Free energy of the repulsive lattice gas on the square lattice with third neighbours

The infinite square lattice with third neighbours has a site at each integer (x,y). Bonds join sites that differ by (1,0), (0,1), (2,0) or (0,2). Each site holds n = 0 or 1 particles. The Boltzmann weight has a factor (1/2)^(nᵢnⱼ) for each bond and (3/2)^nᵢ for each site. Z sums these weights on a box of N sites with free boundaries. Bound p = lim (ln Z)/N, which is −βf per site.

Bounds are rounded outwards (lower ones down, upper ones up). Gaps and percentages come from the printed numbers, unless stated otherwise.

Give the states 0, 1 independent probabilities (14/19, 5/19) on every site. By Gibbs–Bogoliubov, p is at least any state's entropy plus its mean log weight, here 0.57633 + 0.27701 ln(1/2) + (5/19) ln(3/2), so p ≥ 0.4910.

Order the sites by y, then x, and write the weight as a product of one factor W per site, which depends on that site and on a few earlier ones, its shield. Summing over the last site turns its W into a number R(shield), and so on backwards, so each site multiplies Z by between min R and max R. Moving a positive factor from some sites in one W to their translates in another leaves p unchanged, and can make R more even. Site 0 is the origin, and its shield is the first k of 1, 2, … = (−1,0), (−2,0), (0,−1), (0,−2), (1,−1), (2,−1), (2,−2), (1,−2), (3,−1), (3,−2), (4,−1), (−1,−1), (−2,−1).

With nothing moved, only the sites that interact with site 0 matter.
W = (1/2)^(n₀n₁ + n₀n₂ + n₀n₃ + n₀n₄) · (3/2)^n₀, so R(0000) = 1 + 3/2 = 5/2, R(0001) = R(0010) = R(0100) = R(1000) = 1 + 3/4 = 7/4, R(0111) = R(1011) = R(1101) = R(1110) = 1 + 3/16 = 19/16, R(1111) = 1 + 3/32 = 35/32, and otherwise R = 11/8.
Hence 35/32 ≤ e^p ≤ 5/2, and 0.089 ≤ p ≤ 0.917.

At k = 4, move factors from 1 to 0; 2 to 0; 3 to 0; 4 to 0 and 3,4 to 0,3.
W = (1/2)^(n₀n₁ + n₀n₂ + n₀n₃ + n₀n₄) · (3/2)^n₀ · (7/8)^(2n₀ − n₁ − n₂) · (14/17)^(n₀ − n₃) · (9/11)^(n₀ − n₄) · (7/6)^(n₀n₃ − n₃n₄), so R(0000) = 1 + 0.774 = 1.774, R(0001) = 1.695, R(0010) = 1.762, R(0011) = 1.559, R(0100) = R(1000) = 1.585, R(0101) = R(1001) = 1.667, R(0110) = R(1010) = 1.701, R(0111) = R(1011) = 1.618, R(1100) = 1.306 + 0.253 = 1.559, R(1101) = 1.751, R(1110) = 1.765, R(1111) = 1.755.
Hence, rounding outwards, 1.558 ≤ e^p ≤ 1.774, and 0.443 ≤ p ≤ 0.574.

Next, arbitrary moved factors are optimized for each side separately, the lower one by a local search. The upper bound is then the Markov entropy decomposition, which replaces the entropy per site by that of a site given its shield. Gaps are relative to Δ = p − 0.2027, the gain over uniformly random states, which is 0.320 at the midpoint of the best bounds.
k | shield states | p ≥ | p ≤ | gap/Δ | time
4 | 16 | 0.500 | 0.548 | 15% | 0.2 s
5 | 32 | 0.504 | 0.548 | 14% | 0.2 s
6 | 64 | 0.508 | 0.541 | 10% | 0.2 s
7 | 128 | 0.513 | 0.538 | 7.8% | 0.3 s
9 | 512 | 0.5170 | 0.5264 | 2.9% | 1 s
11 | 2,048 | 0.5202 | 0.5252 | 1.6% | 5 s
13 | 8,192 | 0.5215 | 0.5243 | 0.88% | 65 s

The Bethe approximation, 0.5262, lies 0.59% of Δ above the best upper bound. At k = 9, the upper bound is 0.917 with nothing moved, 0.6167 with one-site factors, 0.5293 with pairs, 0.5265 with triples and 0.5264 with four-site factors, as with all factors. Leaving one site that doesn't interact with site 0 out of the k = 9 shield raises the unrounded upper bound by these shares of Δ: (1,−1) 1.8%, (2,−1) 2.3%, (2,−2) 3.2%, (1,−2) 3.2%, (3,−1) 0.16%.

The local distribution that attains the k = 13 upper bound has, uncertified, ⟨nᵢnⱼ⟩ = 0.053 and ⟨nᵢ⟩ = 0.277, against 0.069 and 0.263 in the product state. With the weight (3/2)^(nᵢ) changed to w^(nᵢ), w = 5/4 gives p ≤ 0.4755 and w = 9/5 gives p ≤ 0.5763. As p is convex in ln w, with slope ⟨nᵢ⟩, chords to p ≥ 0.5215 prove 0.252 ≤ ⟨nᵢ⟩ ≤ 0.301, averaged over sites.